Can He₄H₃¹⁰⁺ as a piece of the face-centred cubic lattice hold together at any size?

Nuclei 1–7, of charges 2, 1, 2, 1, 2, 1, 2, are fixed at (0,1,1), (1,0,1), (1,1,0), (2,1,1), (3,1,0), (3,2,1) and (4,1,1), in units of a/√2. An electron in ℝ³, at distances r₁, …, r₇ from them, has H = −½Δ − 2/r₁ − 1/r₂ − 2/r₃ − 1/r₄ − 2/r₅ − 1/r₆ − 2/r₇ in atomic units. Does its ground energy E(a), plus the nuclear repulsion, ever fall below He⁺'s −2? If the charges are multiplied by t, below which t* does some size fall under the scaled atom's −2t²?

Bounds are rounded outwards (lower ones down, upper ones up), with coefficients of −1/a² rounded up and sizes after "up to" rounded down. The gap comes from the printed bounds.

The point group C₂ makes the sites within {1,7}, {2,6} and {3,5} equivalent. The repulsion is u/a with u = 22/1 + 8/1.41 + 4/1.73 + 1/2 + 12/2.24 + 4/2.83, which with exact distances is between 37.2 and 37.3. So He₄H₃¹⁰⁺ can be bound only where B = a(−2 − E) exceeds u.

Large a. For any vector field F, ‖∇ψ + Fψ‖² ≥ 0 shows that E is above the least value of W = potential + ½div F − ½F². Take F radial, of size Z(1 − r²/(0.5a)²), within 0.5a of each nucleus Z, and zero elsewhere. There the other charges Z′, at distances xa, attract by at most Φ/a + Gr/a², with Φ = Σ Z′/x and G = Σ Z′/(x(x − 0.5)). So W ≥ −Z²/2 − Φ/a − Gr/a² + (Z²r²/2 − 2Zr)/(0.5a)². Minimizing over r leaves −Z²/2 − Φ/a − (2 + 0.25G/Z)²/(0.5a²). Outside, W is harmonic, and it jumps up on leaving a sphere, so it is no lower. With exact distances and Φ and G rounded up, E is above the least of these:
site 1: Φ = 3/1 + 1/1.41 + 3/2.24 + 2/2.83 ≈ 5.76 and G = 3/(1×0.5) + 1/(1.41×0.914) + 3/(2.24×1.74) + 2/(2.83×2.33) ≈ 7.85, giving −2 − 5.76/a − 17.8/a²;
site 2: Φ = 5/1 + 2/1.73 + 1/2 + 2/2.24 ≈ 7.55 and G = 5/(1×0.5) + 2/(1.73×1.23) + 1/(2×1.5) + 2/(2.24×1.74) ≈ 11.79, giving −0.5 − 7.55/a − 49/a²;
site 3: Φ = 4/1 + 2/1.41 + 1/1.73 + 2/2.24 ≈ 6.89 and G = 4/(1×0.5) + 2/(1.41×0.914) + 1/(1.73×1.23) + 2/(2.24×1.74) ≈ 10.54, giving −2 − 6.89/a − 22.1/a²;
site 4: Φ = 6/1 + 4/1.41 ≈ 8.83 and G = 6/(1×0.5) + 4/(1.41×0.914) ≈ 15.1, giving −0.5 − 8.83/a − 66.8/a².

Small a. E rises with a (Lieb–Simon) from the united atom's −60.5, so B ≤ u up to a = 37.2/58.5 ≥ 0.63. Birman–Schwinger floors carry that on. They keep 2 shells of Sturmians a site, and overstate the attraction by giving all later shells the next one's strength, 1/3:
E(0.63) ≥ −15.4 covers a ≤ 37.2/13.4, so up to 2.7.
From 2.7 on, the large-a formula gives B ≤ 29.6 ≤ 37.2. So no size of this He₄H₃¹⁰⁺ is bound. With 1 shell the steps only get to 1.9. It takes one step with 2 shells (10 ms) and one step with 3 shells (20 ms).

Charges times t, at size a/t, have t² times the energy and t³ times the repulsion, so t* = sup B/u. (Below it the cluster beats one atom and bare nuclei, though it may still break up in other ways.) The floors below use 9 shells, or where starred Neumann bracketing with a sphere around each nucleus. Between rows E rises, and a²E lies above its chord, being a minimum of functions linear in a. That gives a ceiling on B throughout the stretch from the row before. The last column, from Gaussians, is uncertified.
a | E ≥ | B ≤ | B ≤, throughout | B ≈
0.25 | −25.54 | 5.89 | 6.39 | 5.88
0.5 | −16.18 | 7.09 | 7.09 | 7.08
0.75 | −12.01 | 7.51 | 7.51 | 7.50
1 | −9.634 | 7.64 | 7.64 | 7.61
1.25 | −8.104 | 7.63 | 7.66 | 7.59
1.5 | −7.049 | 7.58 | 7.64 | 7.50
2 | −5.743 | 7.49 | 7.61 | 7.27
2.5 | −5.055 | 7.64 | 7.65 | 7.08
3 | −4.689 | 8.07 | 8.07 | 6.98
4 | −4.362 | 9.45 | 9.45 | 6.91
5 | −4.216* | 11.08 | 11.08 | 6.90
6 | −3.723* | 10.34 | 11.08 | 6.89
Beyond 6, the large-a formula gives B ≤ 10.97. At a = 1 a Sturmian trial function has E ≤ −9.577, so B reaches 7.57. The ceiling 11.08 comes from 5 ≤ a ≤ 6, where B is really about 6.89, so most of the slack there is in the floors. So 7.57/37.3 ≤ t* ≤ 11.08/37.2, or t* is in [0.202, 0.298], a gap of 48% of the lower end.